How many s, p, d, f and g electrons does the radium atom have?

The radium atom has 88 electrons and a fixed nucleus, with H = Σᵢ(−½∇ᵢ² − 88/rᵢ) + W (continuum, nonrelativistic, atomic units), where W sums 1/rᵢⱼ over 3828 pairs. Let n count the electrons with orbital angular momentum l. Bound ⟨n⟩ in an exact ground state, of energy E.

Bounds are rounded outwards (lower ones down, upper ones up). The gap and percentages come from the printed numbers.

The Hartree–Fock determinant [Rn] 7s² ¹S gives E ≤ −23094. So for any number t, a lower bound L on H + tn gives, in the ground state, t⟨n⟩ ≥ L − E ≥ L + 23094. Smearing the 88 electrons to Gaussians of width s lowers their repulsion, and their difference from a screening charge (charges q shaped like exp(−r²/a²)) has a positive Coulomb energy. Dropping that square gives Onsager's inequality W ≥ Σᵢu(rᵢ) − D, with u(r) = maxₛ[Σq erf(r/√(a² + s²))/r − 1/(√(2π)s)] and D = ΣΣqq′/√(π(a² + a′²)). That leaves independent electrons, whose lowest levels we add up. At t = 0, (q, a) = (4, 0.025), (16.3, 0.094), (38.6, 0.3), (26.9, 1) gives D ≤ 8982.52 (the unrounded sum of self-energies near 255, 1128, 1981, 289 and cross terms near 756, 579, 121, 2258, 493, 1122). At a few radii, with one term for each Gaussian and the smeared electron's self-energy last, adding the terms as rounded:

r | best s | u(r) | screened charge 88 − ru
0.01 | 0.012 | 156 + 193 + 145 + 30 − 33 = 491 | 83.1
0.03 | 0.017 | 112 + 186 + 144 + 30 − 23 = 449 | 74.5
0.1 | 0.036 | 39.9 + 136.9 + 139.1 + 30.2 − 11.1 = 335.0 | 54.5
0.3 | 0.086 | 13.3 + 54.3 + 106.3 + 29.4 − 4.6 = 198.7 | 28.4
1 | 0.31 | 4.00 + 16.30 + 38.56 + 22.15 − 1.29 = 79.72 | 8.3
3 | 1.2 | 1.33 + 5.43 + 12.86 + 8.91 − 0.33 = 28.20 | 3.4
10 | 4.2 | 0.400 + 1.629 + 3.857 + 2.687 − 0.095 = 8.478 | 3.2

Lower bounds on the filled levels of −½∇² − 88/r + u are 1s² −3395.23, 2s² −587.81, 2p⁶ −569.55, 3s² −147.27, 3p⁶ −138.00, 3d¹⁰ −120.24, 4s² −36.60, 4p⁶ −32.32, 4d¹⁰ −24.26, 4f¹⁴ −13.12, 5s² −8.10, 5p⁶ −6.46, 5d¹⁰ −3.59, 6s² −1.53, 6p⁶ −1.14, 6d² −0.62, so E ≥ −14503.72 − 8982.52 ≥ −23487. That gap, 393 or 1.7% of the upper bound's size, gets divided by t, so t can't be small, while a large t distorts the atom.

The term tn shifts every level of one l by t, so t > 0 bounds the count from below and t < 0 from above. Each time the screening is refitted and the levels are refilled. An l that the determinant leaves empty is only lowered. The table has the best t tried from a round series, and, if that gives information, a smaller and a larger one.

l | t | L | count
s | 100 | −22795 | ≥ 2.9
s | 200 | −22294 | ≥ 4.0
s | 500 | −21094 | ≥ 4.0
s | −20 | −24001 | ≤ 45.4
s | −50 | −25175 | ≤ 41.7
s | −100 | −27836 | ≤ 47.5
p | 70 | −22400 | ≥ 9.9
p | 150 | −21449 | ≥ 10.9
p | 300 | −20535 | ≥ 8.5
p | −20 | −24314 | ≤ 61.0
p | −50 | −25928 | ≤ 56.7
p | −100 | −29295 | ≤ 62.1
d | 50 | −22666 | ≥ 8.5
d | 100 | −22166 | ≥ 9.2
d | 200 | −21678 | ≥ 7.0
d | −15 | −24129 | ≤ 69.0
d | −30 | −24903 | ≤ 60.3
d | −70 | −27411 | ≤ 61.7
f | 3000 | −23203 | ≥ −0.1 (no information)
f | −20 | −24214 | ≤ 56.0
f | −50 | −25631 | ≤ 50.8
f | −100 | −28599 | ≤ 55.1
g | −15 | −23741 | ≤ 43.2
g | −30 | −24210 | ≤ 37.2
g | −70 | −26104 | ≤ 43.0

With the s levels raised by 200, (q, a) = (3.6, 0.024), (14.7, 0.087), (35.7, 0.28), (32.2, 0.94) gives D ≤ 8686.93 and, per electron, the lower bounds 1s² −3204.73, 2p⁶ −577.63, 2s² −395.59, 3p⁶ −143.95, 3d¹⁰ −126.61, 4p⁶ −35.42, 4d¹⁰ −27.40, 4f¹⁴ −16.42, 5p⁶ −7.07, 5d¹⁰ −4.02, 6p⁶ −1.01, 5f¹⁰ −0.56, so H + tn ≥ −13606.90 − 8686.93 ≥ −22294. Compared with t = 0, the filling has 10 more in 5f, with 2 fewer in 3s, 2 fewer in 4s, 2 fewer in 5s, 2 fewer in 6s and 2 fewer in 6d. Hence the s count is ≥ (−22294 + 23094)/200 ≥ 4.0.

With the p levels raised by 150, (q, a) = (3.3, 0.023), (13.7, 0.083), (32.6, 0.26), (35.7, 0.92) gives D ≤ 8293.77 and, per electron, the lower bounds 1s² −3414.54, 2s² −603.98, 2p⁶ −436.34, 3s² −159.72, 3d¹⁰ −133.74, 4s² −44.55, 4d¹⁰ −32.36, 4f¹⁴ −21.52, 5s² −11.17, 5d¹⁰ −6.13, 6s² −2.18, 5f¹⁴ −2.15, 6d¹⁰ −0.93, 7s² −0.81, so H + tn ≥ −13154.92 − 8293.77 ≥ −21449. Compared with t = 0, the filling has 14 more in 5f, 8 more in 6d and 2 more in 7s, with 6 fewer in 3p, 6 fewer in 4p, 6 fewer in 5p and 6 fewer in 6p. Hence the p count is ≥ (−21449 + 23094)/150 ≥ 10.9.

With the d levels lowered by 30, (q, a) = (4.5, 0.027), (18.2, 0.1), (34.8, 0.33), (27.3, 1.7) gives D ≤ 7787.88 and, per electron, the lower bounds 1s² −3413.54, 2s² −606.71, 2p⁶ −588.03, 3d¹⁰ −170.02, 3s² −167.04, 3p⁶ −157.75, 4d¹⁰ −70.83, 4s² −53.02, 4p⁶ −48.75, 5d¹⁰ −43.61, 6d¹⁰ −34.33, 7d¹⁰ −31.23, 8d¹⁰ −30.57, 9d² −30.36, so H + tn ≥ −17114.42 − 7787.88 ≥ −24903. Compared with t = 0, the filling has 8 more in 6d, 10 more in 7d, 10 more in 8d and 2 more in 9d, with 14 fewer in 4f, 2 fewer in 5s, 6 fewer in 5p, 2 fewer in 6s and 6 fewer in 6p. Hence the d count is ≤ (−24903 + 23094)/(−30) ≤ 60.3.

Taking the best rows, and that each count lies between 0 and 88:

l | determinant | certified
s | 2 + 2 + 2 + 2 + 2 + 2 + 2 | 4.0 to 41.7
p | 6 + 6 + 6 + 6 + 6 | 10.9 to 56.7
d | 10 + 10 + 10 | 9.2 to 60.3
f | 14 | 0.0 to 50.8
g | 0 | 0.0 to 37.2

The lower bounds account for 24.1 of the 88 electrons, or 27%. The table shows a positive mean count for s, p and d, and leaves that open for f and g.